The order of the levels of a sum of two powers

In the continuum in three dimensions, H = −∇² + V(r) (ħ = 1, mass ½), with V(r) = r⁴ + 15√r. A level's label starts with its number of radial nodes plus one. In what order do the lowest levels come, and how short a proof does each step have?

Bounds are rounded outwards (lower ones down, upper ones up), and each staircase's heights away from the curve that it bounds, sometimes with an extra margin. Gaps between levels come from the printed numbers.

At a fixed energy ε, the reduced radial function obeys w″ = Qw, with Q = ℓ(ℓ + 1)/r² + (V − ε). By Sturm's theorem its zeros count the sector's levels below ε, and raising Q can only remove zeros. So a staircase above Q can prove that one level is below ε, and a staircase below Q that the next is above. The table lists consecutive levels from a validated integration, with the running number of states, not counting spin. It then gives the uncertified kinetic energy, the gap to the next level, between the middles of their intervals and relative to the lower one's kinetic energy, a separating ε, and the fewest steps found for the two staircases, with at most 60 each and round radii.

level | E between | states | ⟨T⟩ | gap | ε | steps
1s | 16.679 and 16.680 | 1 | 4.08 | 132% | 19 | 5 + 2
1p | 22.077 and 22.078 | 4 | 6.33 | 72% | 24 | 9 + 6
2s | 26.663 and 26.664 | 5 | 9.15 | 5.2% | – | none found
1d | 27.137 and 27.138 | 10 | 8.85 | 57% | 29 | 10 + 6
2p | 32.1586 and 32.1587 | 13 | 12.2 | 0.25% | – | none found
1f | 32.1889 and 32.1890 | 20 | 11.6 | 44% | 35 | 8 + 4
1g | 37.334 and 37.335 | 29 | 14.5 | 0.71% | – | none found
3s | 37.437 and 37.438 | 30 | 15.6 | 1.6% | – | none found
2d | 37.681 and 37.682 | 35 | 15.3 | – | – | –

Three of these pairs of staircases are written out below. On a step of height ±k², let a be k times its length. Then y = w′/w becomes k(y + k tanh a)/(k + y tanh a) for +k², and k(y − k tan a)/(k + y tan a) for −k². w starts at zero, and the last step adds a zero if it's entered with y < −k. A wall is an infinitely high step, which starts w at zero or ends the count. Each row gives the radius where a step ends, its height (proved in interval arithmetic), a, the new y and the zeros so far. The proof itself uses unrounded a and y.

For 1p < 24, Q = 2/r² − 24 + 15√r + r⁴, and a staircase above Q must give at least one zero:
r | height | a | y | zeros
0.2 | wall | – | ∞ | 0
0.37 | 32.72 | 0.9724 | 7.629 | 0
0.54 | −0.24 | 0.08328 | 3.299 | 0
0.99 | −6.03 | 1.105 | −0.4318 | 0
1.15 | −4.65 | 0.3450 | −1.300 | 0
1.35 | −2.15 | 0.2933 | −2.381 | 0
1.6 | 2.31 | 0.3800 | −4.236 | 0
2 | 13.72 | 1.482 | 28.72 | 1
∞ | wall | – | – | 1

For 2s > 24, Q = −24 + 15√r + r⁴, and a staircase below Q must give at most one zero:
r | height | a | y | zeros
0.225 | −24.1 | 1.105 | 2.470 | 0
0.93 | −16.9 | 2.898 | 4.103 | 1
1.2 | −8.8 | 0.8009 | 0.4298 | 1
1.45 | −5.5 | 0.5863 | −1.005 | 1
1.7 | −1.6 | 0.3162 | −1.918 | 1
∞ | 3.9 | – | k ≈ 1.975 | 1

For 1d < 29, Q = 6/r² − 29 + 15√r + r⁴, and a staircase above Q must give at least one zero:
r | height | a | y | zeros
0.32 | wall | – | ∞ | 0
0.51 | 38.09 | 1.173 | 7.480 | 0
0.66 | 4.85 | 0.3303 | 3.928 | 0
0.81 | −2.84 | 0.2528 | 2.180 | 0
1.25 | −5.92 | 1.071 | −0.8605 | 0
1.4 | −4.34 | 0.3125 | −1.770 | 0
1.6 | −1.12 | 0.2117 | −3.117 | 0
1.85 | 4.87 | 0.5517 | −6.902 | 0
2.35 | 25.58 | 2.529 | 5.493 | 1
∞ | wall | – | – | 1

For 2p > 29, Q = 2/r² − 29 + 15√r + r⁴, and a staircase below Q must give at most one zero:
r | height | a | y | zeros
0.3 | 1.4 | 0.3550 | 3.472 | 0
1.3 | −12.2 | 3.493 | 1.607 | 1
1.5 | −7.9 | 0.5621 | −0.1204 | 1
1.7 | −4.7 | 0.4336 | −1.154 | 1
1.95 | −0.5 | 0.1768 | −1.807 | 1
∞ | 6.9 | – | k ≈ 2.627 | 1

For 1f < 35, Q = 12/r² − 35 + 15√r + r⁴, and a staircase above Q must give at least one zero:
r | height | a | y | zeros
0.53 | wall | – | ∞ | 0
0.78 | 18.72 | 1.082 | 5.450 | 0
0.99 | −1.65 | 0.2697 | 2.345 | 0
1.45 | −6.8 | 1.200 | −1.315 | 0
1.65 | −3.91 | 0.3955 | −2.964 | 0
1.85 | 0.63 | 0.1587 | −6.890 | 0
2.35 | 20.67 | 2.273 | 5.043 | 1
∞ | wall | – | – | 1

For 1g > 35, Q = 20/r² − 35 + 15√r + r⁴, and a staircase below Q must give no zeros:
r | height | a | y | zeros
0.87 | 5.98 | 2.128 | 2.516 | 0
1.75 | −3.28 | 1.594 | −1.368 | 0
2.05 | 0.75 | 0.2598 | −1.918 | 0
∞ | 8.89 | – | k ≈ 2.982 | 0